Certified bond orders and spin densities of the anion of acrylic acid in the Hubbard model

The neutral parent is C₃H₄O₂, with the SMILES C=CC(=O)O. Its five heavy atoms, numbered in that order, have one π orbital each, and the four bonds are 1–2–3–4 and 3–5. The Hamiltonian is H = −t Σ hᵢⱼ + Σ εᵢnᵢ + U Σ nᵢ↑nᵢ↓, where hᵢⱼ = Σσ (c†ᵢσ cⱼσ + h.c.) hops along a bond. Here t = 1 and U = 3, so energies are in units of t. The site energy εᵢ is −1 on oxygen 4, −3.5 on oxygen 5, and 0 elsewhere.

Consider the lowest state of this finite lattice model with seven π electrons and total spin S = Sᶻ = 1/2, or the equal mixture if there are several. We bound its expectation values of 12 local operators X, such as h₁₂, Sᶻ₁, n₁↑n₁↓ and S₁·S₂. A bond's order is ⟨hᵢⱼ⟩/2.

Bounds are rounded outwards (lower ones down, upper ones up). Ratios and percentages come from the printed numbers.

The Hückel levels are −3.815, −1.717, −1, 0.429 and 1.602, so seven free electrons leave an open shell, with one in the orbital at 0.429. Atom by atom, the frontier orbital is (0.67, −0.29, −0.55, 0.38, 0.14) at 0.429. A numerical eigenvector of spin 1/2 over 50 determinants shows that the lowest doublet has ⟨H⟩ ≤ −5.4478, against −5.1646 for the best determinant found, a correlation energy of 0.2832. So that doublet's ⟨X⟩ lies between the least and greatest values over all moments that obey its ceiling on ⟨H⟩, make ⟨A†B⟩ a positive semidefinite matrix, and have ⟨A†Z⟩ = 0 for Z = Σnᵢ − 7 and the total Sᶻ − 1/2 and S⁺. Operators that lead to an impossible sector are set to annihilate the state. A and B run over 1, cᵢσ, nᵢ, nᵢ↑nᵢ↓, cᵢ↑cᵢ↓ and the spins Sᵢ and the families below, together with adjoints, spin-rotated images and i ↔ j.

level | added | moments | ⟨H⟩ ≥ | room under the ceiling | room/correlation energy | seconds for all X
1 | nᵢ↓cᵢ↑ on the 5 atoms | 205 | −5.6246 | 0.1768 | 62% | 3.0
2 | Sᶻᵢcⱼ↑ + S⁻ᵢcⱼ↓ on the 4 bonds | 353 | −5.4856 | 0.0378 | 13% | 7.6
3 | Sᶻᵢcₖ↑ + S⁻ᵢcₖ↓ on the 4 pairs i, k two bonds apart; c†c and cc on all 10 pairs (the D, Q and G conditions) | 847 | −5.4480 | 0.0002 | 0.071% | 89
4 | stationarity conditions, ⟨[H, A†B]⟩ = 0, true of any eigenstate, for A and B of the form cᵢ↑ or nᵢ↓cᵢ↑ | 867 | −5.4480 | 0.0002 | 0.071% | 77

Each end of each interval on ⟨X⟩ has its own verified certificate.

X | free electrons | level 1 | level 2 | level 3 | level 4 | trial state
h₁₂ | 1.375 | [0.61, 1.61] | [0.89, 1.42] | [1.1414, 1.1779] | [1.1592, 1.1601] | 1.1597
h₂₃ | 1.235 | [0.54, 1.48] | [0.92, 1.35] | [1.1295, 1.1592] | [1.1440, 1.1448] | 1.1444
h₃₄ | 1.003 | [0.64, 1.46] | [0.84, 1.24] | [1.0451, 1.0708] | [1.0577, 1.0582] | 1.0580
h₃₅ | 0.450 | [0.04, 0.84] | [0.25, 0.62] | [0.4195, 0.4440] | [0.4316, 0.4319] | 0.4318
h₁₂ − h₃₅ | 0.925 | [0.04, 1.35] | [0.39, 1.06] | [0.7048, 0.7511] | [0.7274, 0.7284] | 0.7279
Sᶻ₁ | 0.225 | [−0.02, 0.45] | [0.13, 0.38] | [0.2787, 0.2930] | [0.2856, 0.2862] | 0.2859
Sᶻ₂ | 0.041 | [−0.20, 0.28] | [−0.14, 0.10] | [−0.0372, −0.0289] | [−0.0332, −0.0329] | −0.0331
Sᶻ₃ | 0.150 | [−0.13, 0.31] | [0.01, 0.24] | [0.1251, 0.1377] | [0.1312, 0.1316] | 0.1314
n₁↑n₁↓ | 0.334 | [0.01, 0.47] | [0.09, 0.31] | [0.1826, 0.1972] | [0.1897, 0.1900] | 0.1898
n₅↑n₅↓ | 0.952 | [0.806, 1.000] | [0.892, 0.982] | [0.9430, 0.9491] | [0.9460, 0.9462] | 0.9461
S₁·S₂ | −0.163 | [−0.56, 0.48] | [−0.40, −0.13] | [−0.2759, −0.2573] | [−0.2669, −0.2662] | −0.2666
S₃·S₅ | −0.017 | [−0.28, 0.27] | [−0.046, 0.001] | [−0.0168, −0.0140] | [−0.0155, −0.0153] | −0.0154

Level 1 proves that bond 1–2 has a higher order than 3–5. Level 2 proves that the interaction lowers ⟨n₁↑n₁↓⟩. Level 3 proves that the interaction lowers ⟨S₁·S₂⟩ and that the spin density on atom 2 is negative. Subtracting level 4's intervals of h₁₂ and h₃₅ would give [0.7273, 0.7285], 1.20 times as wide as bounding the difference itself.

A worse trial state raises the ceiling. At level 3 the interval for h₃₅ then grows like this:

ceiling raised by | room | interval | width/√room
0 | 0.0002 | [0.4195, 0.4440] | 1.7
0.0002 | 0.0004 | [0.4137, 0.4498] | 1.8
0.0005 | 0.0007 | [0.4075, 0.4560] | 1.8
0.003 | 0.0032 | [0.3791, 0.4845] | 1.9

From the first row to the third, the width goes as the room to the power 0.55, near the ½ expected if the least energy at fixed ⟨X⟩ is quadratic in ⟨X⟩.